A moment hierarchy for spins 5/2 on a truncated octahedron

All 24 sites have spin s = 5/2. H = Σ J Sᵢ·Sⱼ over 36 bonds:
J = 1 on the path 1–2–…–24, 1–6, 1–16, 2–15, 3–12, 4–11, 5–8, 7–18, 9–20, 10–21, 13–22, 14–23, 17–24, 19–24
It has 4.7×10¹⁸ states and 48 site symmetries. Enclose its ground-state energy E₀.

Bounds are rounded outwards (lower ones down, upper ones up). Gaps and percentages come from the printed bounds.

Luttinger–Tisza. The matrix J has det(x − J) = (x + 3)(x + 1)³(x − 1)³(x − 3)(x² − 3)²(x² + 2x − 1)³(x² − 2x − 1)³. Its lowest eigenvalue is −3, so J + μ ⪰ 0 for μ = 3. Then H + ½Σ μSᵢ² is a sum of squares, and E₀ ≥ −½Σ μ s(s+1) = −½(24×3×8.75) ≥ −315.00. With s² instead, unentangled states have ⟨H⟩ ≥ −225.00.

Or split H into solvable pieces and their symmetry images, and add up the minima. S(A) sums the spins on the sites A:
  0.5 S₁·S(2,6,16) ≥ −0.5×(5/2)×(15/2 + 1) = −10.625 [24 images]
Pairs in several pieces get their full J: 2×0.5 = 1 on 1–2, 1–6 (and pairs equivalent by symmetry). So E₀ ≥ −24×10.625 = −255. Luttinger–Tisza's optimum would make 0.5 S₁·S(2,6,16) ≈ −13.1, below its minimum.

Matrix-product states of spin 0 keeping 10, 30, 100 and 300 multiplets (210 s) certify E₀ ≤ −241.11, −244.93, −246.06 and −246.288. From below, minimize ⟨H⟩ over moments that obey ⟨O†O⟩ ≥ 0 for O in a growing span of operators, and two commutator conditions that any ground state meets. Quadratics are Sᵢ·Sⱼ, Sᵢ×Sⱼ and the symmetric traceless tensors SᵢᵃSⱼᵇ (also with i = j). Gaps are relative to the best trial energy, −246.288:
  the identity and the 24 spins, which is Luttinger–Tisza with the best μ (12 moments, <0.1 s): E₀ ≥ −315.00, gap 28%
  + quadratics on the 36 bonds (103 moments, 0.1 s): E₀ ≥ −248.11, gap 0.74%
  + quadratics on 96 pairs within distance 2 (359 moments, 0.5 s): E₀ ≥ −247.43, gap 0.46%
  + quadratics on all 276 pairs (929 moments, 8 s): E₀ ≥ −246.78, gap 0.20%
  + ⟨[H, Sᵢ·Sⱼ×Sₖ]⟩ = 0 (929 moments, 6 s): no gain at this precision
  + ⟨[O†, [H, O]]⟩ ≥ 0 (929 moments, 16 s): E₀ ≥ −246.70, gap 0.17%
  + Sᵢ(Sⱼ·Sₖ) and Sᵢ·Sⱼ×Sₖ on connected sites (2016 moments, 43 s): E₀ ≥ −246.377, gap 0.036%
So −10.2658 ≤ E₀/24 ≤ −10.2620. Entanglement gains at least −225 + 246.288 = 21.288, and the enclosure's width, 0.089, is 0.42% of that.

The quadratics gain 68.22 in reaching −246.78. That bound falls to −251.91 (8% of the gain lost) without Sᵢ·Sⱼ, falls to −291.66 (66% of the gain lost) without Sᵢ×Sⱼ and barely changes without the tensors.

Uncertified mean ⟨Sᵢ·Sⱼ⟩ in the last relaxation (trial state in brackets), for 216 of the 276 pairs:
  distance 1: −6.88 (−6.88) on 24 pairs like 1–2, −6.78 (−6.77) on 12 pairs like 1–6
  distance 2: 5.79 (5.80) on 48 pairs like 1–3, 6.04 (6.05) on 12 pairs like 1–15
  distance 3: −5.70 (−5.70) on 24 pairs like 1–4, −5.68 (−5.69) on 24 pairs like 1–8, −5.60 (−5.61) on 24 pairs like 1–12
  distance 4: 5.46 (5.48) on 12 pairs like 1–9
  distance 5: −5.45 (−5.47) on 24 pairs like 1–10
  distance 6: 5.40 (5.42) on 12 pairs like 1–21
The pieces' gap of 3.5% arises as the trial state's unrounded correlations give 0.5 S₁·S(2,6,16) ≈ −10.26 against −10.625.

With ⟨H⟩ at most the trial energy, quadratics and commutators certify that in any ground state ⟨Sᵢ·Sⱼ⟩, averaged over the 12 pairs like 1–6, is in [−6.85, −6.68], below the unentangled limit −6.25. Likewise S(S+1) ≤ 3.3, so the total spin is at most 1. As no loop is frustrated, Lieb–Mattis does better, and gives exactly 0.